First stop band for sound in a laminate of five layers

Longitudinal waves cross an infinite laminate of period 1, obeying −(p u′)′ = λ w u with λ = (2πν)². Its layers have thicknesses d = 0.55, 0.05, 0.2, 0.1 and 0.1, moduli p = 1, 1, 5, 20 and 5, and densities w = 12, 2, 12, 8 and 1.5. Bound the frequencies ν₁ and ν₂ at the edges of the first gap.

Bounds are rounded outwards (lower ones down, upper ones up). Percentages come from the printed numbers, and those after “at least” are rounded down.

The edges are the two lowest antiperiodic eigenvalues λⱼ = 1/xⱼ, and by Hadamard's theorem the period's transfer matrix has (2 + tr T)/4 = Π(1 − λxⱼ). A layer with r = d/p, m = wd and φ² = λrm multiplies (u, pu′) by [[cos φ, r sin φ/φ], [−λm sin φ/φ, cos φ]]. The running product T is a power series with exact rational coefficients, shown here cut short and rounded:

through layer | r | m | T₁₁ | T₁₂ | T₂₁ | T₂₂
1 | 0.55 | 6.6 | 1 − 1.815λ + 0.54904λ² | 0.55 − 0.33275λ | −6.6λ + 3.993λ² | 1 − 1.815λ + 0.54904λ²
2 | 0.05 | 0.1 | 1 − 2.1475λ + 0.75350λ² | 0.6 − 0.42492λ | −6.7λ + 4.1911λ² | 1 − 1.8725λ + 0.58690λ²
3 | 0.04 | 2.4 | 1 − 2.4635λ + 1.0289λ² | 0.64 − 0.52926λ | −9.1λ + 9.7051λ² | 1 − 3.3605λ + 1.7200λ²
4 | 0.005 | 0.8 | 1 − 2.511λ + 1.0824λ² | 0.645 − 0.54734λ | −9.9λ + 11.695λ² | 1 − 3.8745λ + 2.1505λ²
5 | 0.02 | 0.15 | 1 − 2.7105λ + 1.3201λ² | 0.665 − 0.62581λ | −10.05λ + 12.086λ² | 1 − 3.9728λ + 2.2384λ²

The full, unrounded product has
(2 + tr T)/4 ≈ 1 − 1.6708125 λ + 0.889642271 λ² − 0.184081270 λ³ + 0.0200503907 λ⁴ − 0.00134421012 λ⁵ + …

The xⱼ are the Green's operator's eigenvalues, all positive, and Newton's identities give its traces sₙ = Σ xⱼⁿ:
s₁ = Σr Σm/4 = 0.665×10.05/4 = 1.6708125
s₂ ≈ 1.6708125 s₁ − 0.889642271 × 2 ≈ 1.01232987
s₃ ≈ 1.6708125 s₂ − 0.889642271 s₁ + 0.184081270 × 3 ≈ 0.757231784
s₄ ≈ 1.6708125 s₃ − 0.889642271 s₂ + 0.184081270 s₁ − 0.0200503907 × 4 ≈ 0.591944610
s₅ ≈ 1.6708125 s₄ − 0.889642271 s₃ + 0.184081270 s₂ − 0.0200503907 s₁ + 0.00134421012 × 5 ≈ 0.474934625

Since x₁ ≤ s₁, ν₁ ≥ 0.123 (Lyapunov, Krein). The ratio sₙ/sₙ₋₁ bounds x₁ from below, being a weighted mean of the xⱼ. Likewise the roots of (s₃ − xs₂)(s₅ − xs₄) = (s₄ − xs₃)² are Ritz values, and bound x₁ and x₂ from below. From these s₂ to s₅, x² − 1.2595650x + 0.35743095 ≈ 0, so x₁ ≥ 0.82775 and x₂ ≥ 0.431. Each leaves less of s₅ for the other: x₁⁵ + x₂⁵ ≤ s₅, with x₂ ≤ x₁, gives x₁ ≤ 0.85618 and x₂ ≤ 0.613. The exact traces confirm all four. Without rounding, in terms of ν = 1/(2π√x), and ending at other traces, against a true gap of about 0.04462 (uncertified, from the roots of 2 + tr T):

last trace | ν₁ | ν₂ | share of the gap proved
1 | ≥ 0.123 | ≥ 0.174 | none
2 | [0.158, 0.205] | ≥ 0.188 | none
3 | [0.166, 0.185] | ≥ 0.190 | 11.2%
4 | [0.1699, 0.1792] | [0.194, 0.432] | 33.2%
5 | [0.1720, 0.1750] | [0.203, 0.243] | 62.8%
6 | [0.17296, 0.17334] | [0.2138, 0.2210] | 90.7%
7 | [0.173100, 0.173137] | [0.2170, 0.2182] | 98.3%
8 | [0.1731134, 0.1731169] | [0.21763, 0.21780] | 99.8%
9 | [0.1731146, 0.1731150] | [0.217716, 0.217743] | 99.96%

Nine traces take 19 ms and forbid 0.1731150 < ν < 0.217716, a band 23% as wide as its central frequency. By their upper bounds, the two edges supply at least 50% and 31% of s₁, and 79% and 20% of s₃. The travel time is Σ√(rm) ≈ 1.91 + 0.0707 + 0.310 + 0.0632 + 0.0548, so Bragg's condition gives ν ≈ 0.208, inside the gap.